Two proposed lower bounds for one electron and charges 3/2 and 1/2 at R = 2.2

In atomic units and in the continuum, h = −∇²/2 − 3/(2r₁) − 1/(2r₂), with the centres fixed 2.2 apart. E is its lowest level.
Test these claims.
(a) Give the centres 3/5 and 2/5 of the kinetic energy: E ≥ −(9/8)/(3/5) − (1/8)/(2/5).
(b) Each centre binds the electron by at most its own 1s energy, so E ≥ −9/8 − 1/8.

Final and intermediate bounds are rounded outwards (lower ones down, upper ones up), with their coefficients and those of P rounded in the safe direction. Gaps come from the printed bounds.

1. A bound that holds. Put ξ = (r₁ + r₂)/2.2, η = (r₂ − r₁)/2.2, x = (1 − η)/2 and ψ = (ξ + c)^σ·e^(βη − pξ)P(x), with σ = 4.4/(2p) − 1. Then hψ/ψ + 2p²/2.2² = (GP/P − f)/(2r₁r₂), where y = 1/(ξ + c),
f = σ[2pc + σ + 1 − 2(p(c² − 1) + cσ)y + (σ − 1)(c² − 1)y²] and GP = x(1 − x)(4(p² − β²)P + 4βP′ − P″) + (1 − 2x)((2β − 2.2)P − P′).
By Barta's inequality, P > 0 and GP ≥ P·max f prove that h is at least −2p²/R², with R the distance between the centres. P comes from the power series, and a polynomial is nonnegative on [0, 1] if its coefficients' running sums are.
At p = 1.82, σ = 4.4/3.64 − 1 ≈ 0.20879, and c = 0.9 gives f ≤ 0.937 + 0.066y + 0.032y² ≤ 0.981 for 0 < y ≤ 1/1.9.
With β = 1.1, P = 1 − 0.981x + 0.773x² − 0.185x³ + 0.217x⁴ has GP − 0.981P = 0.001561x + 0.0040694x² − 0.0044766x³ + 2.3319262x⁴ − 0.4385408x⁵ − 1.8248832x⁶, with running sums 0, 0.001561, 0.0056304, 0.0011538, 2.33308, 1.8945392, 0.069656.
So E ≥ −2·1.82²/2.2² = −8281/6050 ≥ −1.3688.

2. A trial state. Take e^(−1.73ξ)Y with Y = 1 + 1.4η + 1.4η² + 0.7η³. The volume element is (ξ² − η²)dξ dη. So for charges Z₁ and Z₂ and a decay rate w in ξ, ⟨h⟩ = 2⟨w²(ξ² − 1) + (1 − η²)Y′²/Y² − R(Z₁ + Z₂)ξ − R(Z₁ − Z₂)η⟩/(R²⟨ξ² − η²⟩), with separate averages over ξ and η. The weight e^(−3.46ξ) on ξ > 1 gives ⟨ξ⟩ = 223/173 and ⟨ξ²⟩ = 52229/29929. Also
Y² = 1 + 2.8η + 4.76η² + 5.32η³ + 3.92η⁴ + 1.96η⁵ + 0.49η⁶ and (1 − η²)Y′² = 1.96 + 7.84η + 11.76η² + 3.92η³ − 9.31η⁴ − 11.76η⁵ − 4.41η⁶.
The weight Y² has mean 5161/1500 on |η| < 1, and gives ⟨η⟩ = 3416/5161, ⟨η²⟩ = 8549/15483 and ⟨(1 − η²)Y′²/Y²⟩ = 5082/5161. So
⟨h⟩ ≈ 2(1.73²·0.7451 + 0.984693 − 4.4·1.28902 − 2.2·0.661887)/(2.2²(1.74510 − 0.552154)), and ⟨h⟩ ≤ −1.3554.

3. The claims.
(a) comes to −2.1875, and is sound. The best share for the first is 3/4, which gives −2.
(b) comes to −1.25, and is false: the trial state lies at least 0.1054 below it. Each 1s energy uses the whole kinetic energy, and h has it only once.

Result: −1.3688 ≤ E ≤ −1.3554. Relative to the trial state's total binding, 1.3554, the gaps are 0.99% (local energy) and 61.4% (claim (a)).